Raising a lower bound a few operators at a time: 6 electrons in 5 orbitals of the guanidinium ion with its N1–C–N4–H9 dihedral at 50°

The guanidinium ion (CH₆N₃⁺, SMILES NC(N)=[NH2+], with its heavy atoms numbered from the left), turned about its C–N4 bond so that the dihedral N1–C–N4–H9 is 50° (from 0°). Bond lengths in Å: C–N4 1.33; N4–H9 1.01. We keep 6 electrons in 5 delocalized RHF/6-31G orbitals, named by their main parts, and freeze the other 26. Filled in the mean field: 1 = σ(C–N4) + σ(N4–H9), 2 = σ(C–N4) − σ(N4–H9), 3 = p(N4). Empty: 4 = σ*(N4–H9) − σ*(C–N4), 5 = σ*(N4–H9) + σ*(C–N4).

Let a_p and b_p remove an up and a down electron from orbital p, and E_pq = a_p†a_q + b_p†b_q. Then H = Σ h_pq E_pq + ½ Σ (pq|rs) (E_pq E_rs − δ_qr E_ps) is defined by these rounded integrals, with h_pq = h_qp and (pq|rs) = (qp|rs) = (rs|pq). Any others are set to zero. That can drop small repulsion integrals, apart from their mean field, which we add to h. With that and the rounding, this H is only a model of the active space. Energies are in millihartree.
h11 = −4171, h22 = −3678, h33 = −3404, h44 = −2626, h55 = −2711, h12 = −6, h14 = −407, h15 = 292, h24 = 335, h25 = 344, h34 = 8, h45 = 29
(11|11) = 723, (11|22) = 584, (11|33) = 576, (11|44) = 538, (11|55) = 644, (22|22) = 633, (22|33) = 535, (22|44) = 582, (22|55) = 557, (33|33) = 618, (33|44) = 486, (33|55) = 547, (44|44) = 619, (44|55) = 485, (55|55) = 673
(12|12) = 125, (13|13) = 78, (14|14) = 82, (15|15) = 94, (23|23) = 28, (24|24) = 109, (25|25) = 95, (34|34) = 29, (35|35) = 22, (45|45) = 65
(11|12) = 48, (11|14) = 95, (11|15) = −51, (11|24) = −87, (11|25) = −35, (11|45) = −58, (22|12) = −53, (22|14) = 56, (22|15) = −49, (22|24) = −32, (22|25) = −65, (22|45) = 35, (33|14) = 97, (33|15) = −73, (33|24) = −84, (33|25) = −91, (33|34) = −8, (44|12) = −89, (44|14) = 55, (44|15) = −65, (44|23) = 8, (44|24) = 23, (44|25) = −31, (44|45) = 53, (55|12) = 79, (55|14) = 56, (55|15) = −24, (55|24) = −97, (55|25) = −53, (55|45) = −52
(12|14) = −22, (12|15) = 25, (12|24) = −40, (12|25) = 16, (12|45) = −66, (13|23) = −11, (13|34) = 34, (13|35) = −19, (14|15) = −48, (14|24) = −55, (14|25) = −51, (14|45) = −10, (15|24) = −11, (15|25) = 62, (15|45) = −23, (23|34) = −15, (24|25) = 40, (24|45) = 42, (25|45) = −26, (34|35) = −8

E₀ is the lowest energy of this finite-basis H for 6 electrons with total spin 0. ⟨H⟩ is linear in the moments γ_pq = ⟨E_pq⟩ and Γ(pq|rs) = ⟨E_pq E_rs⟩ − δ_qr γ_ps, the spin-free one- and two-electron reduced density matrices (RDMs). As H is real, we can take the state to be real, with γ_pq = γ_qp and Γ(pq|rs) = Γ(rs|pq) = Γ(qp|sr). Minimizing ⟨H⟩ over all values of the moments that meet a chosen set of necessary conditions is a semidefinite program, and gives a lower bound (the variational 2-RDM method, or bootstrap).

Our operators are the excitations E_pq, the triplet excitations M_pq = √6 b_p†a_q, the singlet pairs S_pq = b_q a_p + b_p a_q, the triplet pairs T_pq = √6 a_q a_p, the hole pairs S† and T†, and c_p = √2 a_p and c†. The square roots only clear fractions. Averaging a state over all directions of its spin leaves γ and Γ unchanged, so we always do so, for trial states too. Then γ and Γ determine the averages of our operators' products. Normal ordering gives
⟨E_pq†E_rs⟩ = δ_pr γ_qs + Γ(qp|rs)
⟨S_pq†S_rs⟩ = Γ(pr|qs) + Γ(ps|qr)
⟨T_pq†T_rs⟩ = Γ(pr|qs) − Γ(ps|qr)
For holes, add 2δ_pq w_rs + 2δ_rs w_pq − δ_ps w_rq − δ_rq w_ps to each Γ(pq|rs), where w = δ − γ.

The N-representability conditions that we impose are:
- Sum rules, two for the number of electrons and one for the total spin: Σ γ_pp = 6, Σ_r Γ(pq|rr) = 5γ_pq and Σ_r Γ(pr|rq) = −γ_pq.
- Box bounds: 0 ≤ γ_pp ≤ 2, 0 ≤ Γ(pp|qq) ≤ 4, and any other γ is within ±1 and Γ within ±2.
- ⟨A†A⟩ ≥ 0 for each single operator A above.
- The square O†O has ⟨O†O⟩ ≥ 0 for every real combination O of the operators in a chosen basis, so that their moment matrix ⟨A†B⟩ is positive semidefinite. It has a block for each type of operator, and the constant 1 counts as type E. Complete blocks give the P (S, T), Q (S†, T†) and G (E, M) conditions.

This H is small enough to diagonalize, so we do that first. To make a trial state, we take the main kets of the exact lowest state, and optimize and round their amplitudes. This trial state, which we don't normalize, gives an upper bound. In its kets, pq creates the singlet pair a_p†b_q† + a_q†b_p†, and pp creates a_p†b_p†.
ψ = 500|11 22 33⟩ − 30|11 33 44⟩ − 21|11 33 55⟩ − 16|22 33 55⟩ − 15|22 33 44⟩ − 13|12 33 44⟩ + 13|12 33 55⟩ − 10|11 33 45⟩ + 10|14 25 33⟩ + 9|22 33 45⟩ − 8|11 22 44⟩ − 5|11 22 55⟩ + 4|15 24 33⟩ + 3|11 22 45⟩ + 3|11 24 33⟩ + 3|33 44 55⟩
Its energy is U ≈ −14243.784, and its correlation energy, counted from its first ket, is 30. The orbitals hold 1.99, 1.98, 2.00, 0.01 and 0.01 electrons, each rounded separately. By the gap we mean U minus the lower bound, and by a gain or loss a rise or fall of the lower bound. We also solve with complete blocks beforehand, and use that bound and E₀ to judge our progress and decide when to stop.

We start from 40 operators, and add 11 by a quick search that, after each solve, takes the candidate with the highest estimated gain per operator. That gives this basis:
Complete blocks: M, S†
Block E: E12, E14, E24, E25, E41, E42, E44, E45, E51, E52, E55
The bound is then −14249.32.

At each step we look for single operators or small groups that would rule out the current minimizer, and shortlist them, mainly by cheap estimates that use ψ. We try each candidate by solving again, and keep the one that raises the bound most per operator. Those that we show or work through are picked afterwards: the winner, and a sample that favours large gains and violations. Choices are made before rounding, and ties or very near ties are broken arbitrarily. Gains, losses and computed bounds follow from the rounded gaps, so a very small gain or loss shows as zero. Moments, matrix entries, weights and other diagnostics are each rounded from unrounded values, so they can disagree in the last digits, or show as zero when small. Numbers are computed in floating point unless they are called proved. Proved bounds are rounded outwards, and the windows between them come from the printed numbers, as do percentages. By the minimizer we mean the optimal moments, taken near their analytic centre if they aren't unique.

The dual solution is a certificate: it writes ⟨H⟩ as the bound plus nonnegative terms, such as weighted squares. A term's slack is its value in ψ, so the slacks add up to the gap and show where the bound, or ψ, falls short. In a tight certificate, an operator's square can therefore have a large weight only if the operator nearly annihilates ψ. A certificate's split into squares isn't unique, so squares that we quote in different places can come from different splits. If a square averages to −v at the minimizer, forcing it up to zero should raise the bound by about kv²/2, where k is its stiffness. A new operator often gains more than that, since it allows other squares too. One extra solve gives the stiffness of every square: 1/k = gᵀ(∇²Φ)⁻¹g, where g is the gradient of that average with respect to the independent moments, and Φ = −μ Σ log det is the interior-point solver's barrier, summed over the blocks and scalar inequalities, at the central path's point with μ = gap/200.

Step 1. The gap is 5.54. We try 23 candidates, and show 7.
Slack in each block or other part of the certificate, leaving out any that rounds to zero: E 1.4, M 2.8, S† 1.3.
(a) The minimizer has Γ(15|42) = −0.005 (0.003 in ψ; coefficient −22 in ⟨H⟩, counting every term with this moment). For A = E15, B = E24, C = E42 and D = E52,
⟨A†A⟩ = γ55 + Γ(15|51) = 0.0056
⟨A†B⟩ = Γ(15|42) = −0.0053, ⟨B†B⟩ = γ44 + Γ(24|42) = 0.0112
⟨A†C⟩ = Γ(15|24) = −0.032, ⟨B†C⟩ = Γ(24|24) = −0.119, ⟨C†C⟩ = γ22 + Γ(24|42) = 1.97
⟨A†D⟩ = Γ(15|25) = −0.068, ⟨B†D⟩ = Γ(24|25) = −0.055, ⟨C†D⟩ = Γ(24|52) = 0.01, ⟨D†D⟩ = γ22 + Γ(25|52) = 1.98
So O = A + B + 0.1C + 0.06D has ⟨O†O⟩ = −0.012, against 0.010 in ψ.
Adding E15 would give the enlarged matrix the lowest eigenvalue −0.014, whose eigenvector's square has stiffness 9200, which suggests a gain of 0.90. It gains 1.43.
(b) The minimizer has Γ(45|45) = −0.0057 (0.005 in ψ; coefficient 65 in ⟨H⟩), Γ(22|22) = 1.98, Γ(24|24) = −0.119, Γ(25|25) = −0.086, Γ(44|44) = 0.0143 and Γ(55|55) = 0.0118. For O = S44 + S55 + 0.1 S22,
⟨O†O⟩ = 2Γ(44|44) + 2Γ(55|55) + 0.02Γ(22|22) + 4Γ(45|45) + 0.4Γ(24|24) + 0.4Γ(25|25) = 0.0286 + 0.0236 + 0.0396 − 0.0228 − 0.0476 − 0.0344 = −0.0130, against 0.018 in ψ.
Adding S22, S44 and S55 would give eigenvalue −0.0065 and stiffness 3800, so we expect 0.08. They gain 0.07.
Gains from other candidates: E54 → 0.43; T14, T15 and T25 → 0.44; T14, T24 and T25 → 0.18; T14†, T15† and T25† → 0.54; T14†, T24† and T25† → 1.26.
We keep E15. To see why E15 and E51 go together, note that E15|22 33 55⟩ = E51|11 22 33⟩. These kets have amplitudes −16 and 500 in ψ, so they cancel in E15 + 0.032 E51. Its square averages to 0.0020 in ψ, against 0.0041 for E15 alone. The new certificate has E15 in the square of E15 + 0.6 E25 + 0.23 E24 + 0.06 E51 + 0.06 E52 + …, with weight 227, and its cross terms with E15 supply 28 of the coefficient 124 of Γ(15|25) in ⟨H⟩.

Step 2. The gap is 4.11. We try 22 candidates, and show 10.
Terms with most slack, taking at most one from each block: the square of M45 − 0.96 M12 − 0.83 M54 + 0.8 M24 + … with weight 16 has 1.2; the square of E12 − 0.57 E45 + 0.44 E55 − 0.4 E24 + … with weight 294 has 0.8; the square of S24† − 0.69 S14† + 0.66 S25† + 0.39 S15† + … with weight 110 has 0.42.
(a) The minimizer has γ55 = 0.015 (0.011 in ψ) and Γ(11|45) = 0.013 (0.007 in ψ; coefficient −116 in ⟨H⟩). For A = T15†, B = T14† and C = T25†,
⟨A†A⟩ = 6 − 3γ11 − 3γ55 + Γ(11|55) − Γ(15|51) = 0.012
⟨A†B⟩ = −3γ45 + Γ(11|45) − Γ(14|51) = 0.017, ⟨B†B⟩ = 6 − 3γ11 − 3γ44 + Γ(11|44) − Γ(14|41) = 0.013
⟨A†C⟩ = −3γ12 + Γ(12|55) − Γ(15|52) = −0.016, ⟨B†C⟩ = Γ(12|45) − Γ(15|42) = −0.003, ⟨C†C⟩ = 6 − 3γ22 − 3γ55 + Γ(22|55) − Γ(25|52) = 0.02
So O = A − 0.8B + 0.4C has ⟨O†O⟩ = −0.015, against 0.0012 in ψ.
Adding T14†, T15† and T25† would give eigenvalue −0.0075 and stiffness 12000, so we expect 0.34. They gain 0.98.
(b) The minimizer has Γ(11|45) = 0.013 (0.007 in ψ; coefficient −116 in ⟨H⟩) and Γ(45|45) = −0.004 (0.005 in ψ; coefficient 65 in ⟨H⟩). For A = E45, B = E54, C = E11 and D = E22,
⟨A†A⟩ = γ55 + Γ(45|54) = 0.013
⟨A†B⟩ = Γ(45|45) = −0.004, ⟨B†B⟩ = γ44 + Γ(45|54) = 0.015
⟨A†C⟩ = Γ(11|45) = 0.013, ⟨B†C⟩ = Γ(11|45) = 0.013, ⟨C†C⟩ = γ11 + Γ(11|11) = 3.972
⟨A†D⟩ = Γ(22|45) = −0.008, ⟨B†D⟩ = Γ(22|45) = −0.008, ⟨C†D⟩ = Γ(11|22) = 3.949, ⟨D†D⟩ = γ22 + Γ(22|22) = 3.962
So O = A + 0.9B − 0.8C + 0.8D has ⟨O†O⟩ = −0.023, against 0.019 in ψ.
Adding E11, E22 and E54 would give eigenvalue −0.010 and stiffness 9000, so we expect 0.45. They gain 1.81, and separately they gain 0.12, 0.09 and 0.13.
Gains from other candidates: the constant → 0.11; E11 → 0.12; E11 and E22 → 1.08; E22 → 0.09; E33 → 0.11; E35 → 0.00; E54 → 0.13; T14†, T24† and T25† → 0.58.
We keep E11, E22 and E54. Note that E22|11 22 33⟩ = E11|11 22 33⟩. So this ket of ψ is annihilated by E22 − E11. Its square averages to 0.035 in ψ, against 4.0 for E22 alone. The new certificate has E11 in the square of E12 − 0.82 E45 + 0.42 E55 + 0.38 E11 − 0.38 E22 + …, with weight 179.

Step 3. The gap is 2.298. We try 19 candidates, and show 9.
Terms with most slack: the square of E12 − 0.57 E45 + 0.51 E55 − 0.48 E44 + … with weight 299 has 0.8; the square of M12 + 0.79 M11 + 0.78 M21 + 0.7 M55 + … with weight 42 has 0.26; the square of S33† + 0.54 S22† + 0.5 S11† + 0.32 S14† + … with weight 122 has 0.20.
(a) The minimizer has Γ(44|55) = 0.010 (0.003 in ψ) and Γ(12|44) = 0.0116 (0.0093 in ψ; coefficient −178 in ⟨H⟩). For A = E12, B = E55, C = E44 and D = E21,
⟨A†A⟩ = γ22 + Γ(12|21) = 0.0134
⟨A†B⟩ = Γ(12|55) = −0.0077, ⟨B†B⟩ = γ55 + Γ(55|55) = 0.0204
⟨A†C⟩ = Γ(12|44) = 0.0116, ⟨B†C⟩ = Γ(44|55) = 0.0098, ⟨C†C⟩ = γ44 + Γ(44|44) = 0.0291
⟨A†D⟩ = Γ(12|12) = 0.0057, ⟨B†D⟩ = Γ(12|55) = −0.0077, ⟨C†D⟩ = Γ(12|44) = 0.0116, ⟨D†D⟩ = γ11 + Γ(12|21) = 0.0192
So O = A + B − 0.9C + 0.6D has ⟨O†O⟩ = −0.0046, against 0.010 in ψ.
Adding E21 would give eigenvalue −0.0017 and stiffness 130000, so we expect 0.19. It gains 0.316.
(b) The minimizer has γ44 = 0.0169 (0.0149 in ψ) and Γ(12|44) = 0.0116 (0.0093 in ψ; coefficient −178 in ⟨H⟩). For A = T24†, B = T14† and C = T25†,
⟨A†A⟩ = 6 − 3γ22 − 3γ44 + Γ(22|44) − Γ(24|42) = 0.0179
⟨A†B⟩ = −3γ12 + Γ(12|44) − Γ(14|42) = 0.0131, ⟨B†B⟩ = 6 − 3γ11 − 3γ44 + Γ(11|44) − Γ(14|41) = 0.0113
⟨A†C⟩ = −3γ45 + Γ(22|45) − Γ(24|52) = −0.0158, ⟨B†C⟩ = Γ(12|45) − Γ(15|42) = −0.0026, ⟨C†C⟩ = 6 − 3γ22 − 3γ55 + Γ(22|55) − Γ(25|52) = 0.027
So O = A − 0.9B + 0.5C has ⟨O†O⟩ = −0.0032, against 0.0010 in ψ.
Adding T14†, T24† and T25† would give eigenvalue −0.0017 and stiffness 57000, so we expect 0.082. They gain 0.091.
Gains from other candidates: the constant → 0.041; E13 → 0.003; E34 → 0.014; S22, S44 and S55 → 0.068; T13†, T14† and T24† → 0.001; T25† and T35† → 0.001; T34† and T35† → 0.011.
We keep E21, which moves an electron from σ(C–N4) + σ(N4–H9) to σ(C–N4) − σ(N4–H9). Since E21 puts an electron into the nearly full σ(C–N4) − σ(N4–H9), it nearly annihilates ψ, and its square averages to only 0.019 there. The new certificate has E21 in the square of E12 − 0.57 E45 + 0.54 E55 + 0.21 E21 + …, with weight 265, and its cross terms with E21 supply 110 of the coefficient 125 of Γ(12|12) in ⟨H⟩.

Step 4. The gap is 1.982. We try 18 candidates, and show 7.
(a) The minimizer has Γ(45|45) = −0.0016 (0.005 in ψ; coefficient 65 in ⟨H⟩), Γ(25|25) = −0.104 (−0.083 in ψ; coefficient 95 in ⟨H⟩), Γ(14|14) = −0.081 (−0.060 in ψ; coefficient 82 in ⟨H⟩), Γ(11|11) = 1.99, Γ(12|12) = 0.01, Γ(15|15) = −0.075, Γ(22|22) = 1.98, Γ(24|24) = −0.119, Γ(44|44) = 0.013 and Γ(55|55) = 0.008. For O = S55 + 0.9 S44 + 0.1 S11 + 0.1 S22,
⟨O†O⟩ = 2Γ(55|55) + 1.62Γ(44|44) + 0.02Γ(11|11) + 0.02Γ(22|22) + 3.6Γ(45|45) + 0.4Γ(15|15) + 0.4Γ(25|25) + 0.36Γ(14|14) + 0.36Γ(24|24) + 0.04Γ(12|12) = 0.116 (diagonal) − 0.149 (cross terms) = −0.033, against 0.0092 in ψ.
Adding S11, S22, S44 and S55 would give eigenvalue −0.019 and stiffness 1500, so we expect 0.27. They gain 0.362.
(b) The minimizer has Γ(55|55) = 0.0085. For O = S55 + 0.9 S44 + 0.1 S22,
⟨O†O⟩ = 2Γ(55|55) + 1.62Γ(44|44) + 0.02Γ(22|22) + 3.6Γ(45|45) + 0.4Γ(25|25) + 0.36Γ(24|24) = 0.0170 + 0.0211 + 0.0396 − 0.0058 − 0.0416 − 0.0428 = −0.0125, against 0.016 in ψ.
Adding S22, S44 and S55 would give eigenvalue −0.0074 and stiffness 1600, so we expect 0.044. They gain 0.049.
Gains from other candidates: E13 → 0.002; E33 → 0.047; T13†, T14† and T24† → 0.001; T14†, T23† and T24† → 0.000; T34† and T35† → 0.003.
We keep S11, S22, S44 and S55.

Step 5. The gap is 1.620. We try 26 candidates, and show 10.
Slack by part: E 0.62, M 0.52, S 0.06, S† 0.42.
Terms with most slack: the square of E12 − 0.72 E45 + 0.51 E55 − 0.5 E44 + … with weight 281 has 0.37; the square of M55 + 0.99 M12 + 0.95 M24 + 0.86 M11 + … with weight 32 has 0.23.
add | lowest eigenvector of the enlarged matrix | eigenvalue −v | eigenvector's square in ψ | k | kv²/2 | gain
1 | 0.4 E12 + 0.3 E55 − 0.3 E45 − 0.5 + … | −0.00015 | 0.00048 | 1400000 | 0.016 | 0.031
E33 | 0.4 E12 − 0.4 E45 + 0.4 E25 − 0.2 E33 + … | −0.00028 | 0.0010 | 210000 | 0.008 | 0.031
E34, E43 | 0.6 E34 − 0.6 E24 − 0.3 E12 + 0.2 E25 + … | −0.00088 | 0.00035 | 7100 | 0.003 | 0.006
E35 | 0.5 E25 − 0.5 E14 + 0.4 E35 − 0.4 E12 + … | −0.00055 | 0.00042 | 6400 | 0.001 | 0.002
S14 | 0.8 S55 + 0.6 S44 + 0.1 S14 + 0.07 S22 + … | −0.00010 | 0.0017 | 120000 | 0.001 | 0.003
S33 | 0.7 S55 + 0.7 S44 + 0.07 S22 + 0.03 S33 + … | −0.0043 | 0.0012 | 26000 | 0.24 | 0.147
S34 | 0.8 S55 + 0.6 S44 + 0.1 S34 + 0.07 S22 + … | −0.00012 | 0.0017 | 43000 | <0.001 | 0.000
S45 | 0.7 S55 + 0.6 S44 − 0.3 S45 + 0.07 S22 + … | −0.00027 | 0.0020 | 93000 | 0.003 | 0.007
T14†, T15†, T25† | 0.7 T15† − 0.5 T14† + 0.4 T25† | −0.0028 | 0.00038 | 36000 | 0.14 | 0.217
T34†, T35† | 0.8 T35† + 0.6 T34† | −0.0019 | 0.0023 | 10000 | 0.018 | 0.024
We keep S33, which takes a singlet pair from p(N4). The new certificate has S33 in the square of S55 + 0.83 S44 + 0.1 S22 + 0.04 S33 + …, with weight 24, and its cross terms with S33 supply 3.7 of the coefficient 22 of Γ(35|35) in ⟨H⟩.

Step 6. The gap is 1.473. We try 23 candidates, and show 8.
(a) The minimizer has γ55 = 0.0130 (0.0111 in ψ) and Γ(11|45) = 0.011 (0.007 in ψ; coefficient −116 in ⟨H⟩). For A = T14†, B = T15†, C = T25† and D = T24†,
⟨A†A⟩ = 6 − 3γ11 − 3γ44 + Γ(11|44) − Γ(14|41) = 0.0102
⟨A†B⟩ = −3γ45 + Γ(11|45) − Γ(14|51) = 0.0102, ⟨B†B⟩ = 6 − 3γ11 − 3γ55 + Γ(11|55) − Γ(15|51) = 0.0144
⟨A†C⟩ = Γ(12|45) − Γ(15|42) = −0.0036, ⟨B†C⟩ = −3γ12 + Γ(12|55) − Γ(15|52) = −0.0174, ⟨C†C⟩ = 6 − 3γ22 − 3γ55 + Γ(22|55) − Γ(25|52) = 0.0239
⟨A†D⟩ = −3γ12 + Γ(12|44) − Γ(14|42) = 0.0123, ⟨B†D⟩ = Γ(12|54) − Γ(14|52) = 0.0147, ⟨C†D⟩ = −3γ45 + Γ(22|45) − Γ(24|52) = −0.0167, ⟨D†D⟩ = 6 − 3γ22 − 3γ44 + Γ(22|44) − Γ(24|42) = 0.019
So O = A − 0.9B − 0.8C − 0.5D has ⟨O†O⟩ = −0.0082, against 0.00054 in ψ.
Adding T14†, T15†, T24† and T25† would give eigenvalue −0.0030 and stiffness 10000, so we expect 0.045. They gain 0.296.
(b) The minimizer has γ45 = 0.0029 (0.0015 in ψ; coefficient 58 in ⟨H⟩) and γ55 = 0.0130 (0.0111 in ψ). For A = T35† and B = T34†,
⟨A†A⟩ = 6 − 3γ33 − 3γ55 + Γ(33|55) − Γ(35|53) = 0
⟨A†B⟩ = −3γ45 + Γ(33|45) − Γ(34|53) = −0.0023, ⟨B†B⟩ = 6 − 3γ33 − 3γ44 + Γ(33|44) − Γ(34|43) = 0.0009
So O = A + 0.8B has ⟨O†O⟩ = −0.0031, against 0.0037 in ψ.
Adding T34† and T35† would give eigenvalue −0.0019 and stiffness 12000, so we expect 0.022. They gain 0.031.
Gains from other candidates: the constant → 0.032; E32 → 0.004; E33 → 0.032; S34 → 0.001; S35 → 0.001; S45 → 0.038.
We keep T14†, T15†, T24† and T25†. Since T25† puts an electron into the nearly full σ(C–N4) − σ(N4–H9), it nearly annihilates ψ, and its square averages to only 0.028 there. The new certificate has T25† in the square of T15† − 0.99 T14† + 0.81 T25† + 0.48 T24†, with weight 77, and its cross terms with T25† supply 125 of the coefficient 158 of Γ(12|55) in ⟨H⟩.

With 14 operators added, the bound is −14244.961 and the gap is 1.177. We stop here, because little is left to gain in this way.

To judge what completing one block would gain, we can add up kv²/2 over the negative eigenvectors that it would have at the last minimizer:
block | lowest eigenvalue | Σ kv²/2 | gain
E | −0.0020 | 0.016 | 0.086
S | −0.0041 | 0.18 | 0.187
T | 0.0015 | 0 | 0.000
T† | −0.0033 | 0.006 | 0.056
Completing every block, which gives all of P, Q and G, would leave a gap of 0.914. Adding the T1 and T2 conditions as well, ⟨O†O + OO†⟩ ≥ 0 for every cubic O, would leave 0.091.

To see which of the first 5 choices still matter, we take each out of the final basis in turn:
operators | gain when added | loss if removed now
E15 | 1.43 | 1.521
E11, E22, E54 | 1.81 | 0.720
E21 | 0.316 | 0.066
S11, S22, S44, S55 | 0.362 | 0.590
S33 | 0.147 | 0.103

The sum-of-squares certificate for the conditions that we chose, rounded to rational numbers and verified in exact arithmetic, proves E₀ ≥ −14244.961. These are some of its main squares:
weight | operator | slack
374 | E15 + 0.56 E25 − 0.46 E14 − 0.28 E24 + … | 0.05
310 | E24 − 0.6 E14 + 0.43 E25 + 0.09 E44 + … | 0.08
214 | E12 − 0.78 E45 + 0.45 E55 − 0.44 E44 + … | 0.30
150 | M22 + 0.91 M11 + 0.83 M44 + 0.82 M55 + … | 0.03
71 | M15 + 0.72 M25 − 0.55 M14 − 0.25 M12 + … | 0.04
56 | M24 − 0.63 M14 + 0.39 M25 + 0.31 M11 + … | 0.05

With the trial state, we have proved −14244.961 ≤ E₀ ≤ −14243.784, a window of 1.177, or 3.9% of ψ's correlation energy. Our earlier diagonalization gave E₀ ≈ −14243.875, so the lower bound is off by 1.086 and the upper by 0.091.